Gap of a frustration-free condensate with 3 modes

N bosons with annihilators a, b, c have the Hamiltonian H/N, where H = B₁†B₁ + 2B₂†B₂ + B₃†B₃ + B₄†B₄ + 2B₅†B₅ + B₆†B₆ and
B₁ = a² − ac
B₂ = a² − 4b²
B₃ = a² − 2bc
B₄ = ac − 4b²
B₅ = 4b² − c²
B₆ = 2bc − c²
Bound the least nonzero level Δ as N → ∞.

All bounds are rounded outwards (lower ones down, upper ones up). The percentage width comes from the printed bounds.

H is a sum of positive terms hᵢⱼ, one for each pair of particles. On monomials in the creation operators it acts by differentiation, and is an integer matrix. Two particles: H = [[8,−1,−16,−2,0], [−2,2,−8,0,0], [−16,−4,160,0,−16], [−4,0,0,8,−4], [0,0,−16,−2,6]] on a²,ac,b²,bc,c²; and H = 0 on any other pair. So a pair term has norm at most 163.463.

Upper bounds. A condensate φ on which every B vanishes has zero energy. Move one boson to an eigenvector of the weighted sum of ∇B∇Bᵀ/|φ|². That state is an eigenstate of H/N up to an error of order 1/√N, so each nonzero eigenvalue x is at least Δ. For example, by amplitudes a:b:c,
2:1:2 has [[56,−96,−8], [−96,352,−80], [−8,−80,48]]/9, x(9x² − 456x + 2624) = 0, so Δ ≤ (76 − 4√197)/3 ≤ 6.6192.

Lower bounds. H² sums products of pair terms that coincide (≥ 0), share one particle (T) or are disjoint (R ≥ 0). If T + tR ≥ κH for n particles and some fixed t, averaging over the n-subsets of N particles gives T + tR(n − 3)/(N − 3) ≥ κH(N − 2)/(n − 2). For large N the left side is at most H², so Δ ≥ κ/(n − 2). For n = 3, κ is the least generalized eigenvalue away from the zero mode. On the class of connected states on which H acts:
a³,a²b,a²c,ab²,abc,ac²,b³,b²c,bc²,c³: H = [[24,0,−2,−16,−2,0,0,0,0,0], [0,8,0,0,−1,0,−48,−4,0,0], [−6,0,12,−8,0,−2,0,−16,−4,0], [−48,0,−8,160,0,−16,0,0,0,0], [−12,−2,0,0,10,−4,−24,0,0,0], [0,0,−2,−16,−2,10,0,−8,0,0], [0,−16,0,0,−4,0,480,0,−16,0], [0,−4,−16,0,0,−8,0,176,−4,−48], [0,0,−4,0,0,0,−48,−4,22,−12], [0,0,0,0,0,0,0,−16,−4,18]], T = [[390,4,−52,−248,−36,4,48,32,8,0], [12,520,64,0,120,36,−15360,−672,520,192], [−156,64,90,16,12,−24,192,−296,−8,24], [−744,0,16,544,64,−48,0,256,32,0], [−216,240,24,128,112,−24,−7872,32,256,0], [12,36,−24,−48,−12,56,48,−192,32,0], [48,−5120,64,0,−1312,16,153600,0,−5376,192], [96,−672,−296,256,16,−192,0,5792,−608,−1296], [24,520,−8,32,128,32,−16128,−608,872,−120], [0,64,8,0,0,0,192,−432,−40,240]], κ = −13.97
That proves nothing.

Lower bounds on Δ as n grows. Knabe's version uses only the n-particle gap ε and the pair term's norm, and the other columns are κ/(n − 2):
n | largest matrix | gap ε of H ≥ | Knabe (ε − 163.463)/(n − 2) | t = 0 | t = 1 | t = 100 | seconds
3 | 10 | 6.04 | none | fails (≈ −14) | fails (≈ −14) | fails (≈ −14) | 0.02
4 | 15 | 14.36 | none | fails (≈ −4.5) | fails (≈ −2.8) | 4.87 | 0.03
5 | 21 | 23.29 | none | fails (≈ −1.9) | 1.05 | 6.564 | 0.03
7 | 36 | 38.38 | none | 0.452 | 4.62 | 6.602 | 0.03
10 | 66 | 58.73 | none | 1.94 | 6.00 | 6.6114 | 0.05
15 | 136 | 91.99 | none | 3.19 | 6.35 | 6.6150 | 0.1
25 | 351 | 158.2 | none | 4.30 | 6.48 | 6.6169 | 0.7

So 6.6169 ≤ Δ ≤ 6.6192, a width of 0.035% of the upper bound. A worst state (uncertified) at n = 25, t = 100 has mean composition 44:11:45%, against 44:11:44% (100% in all before rounding) for the best condensate above.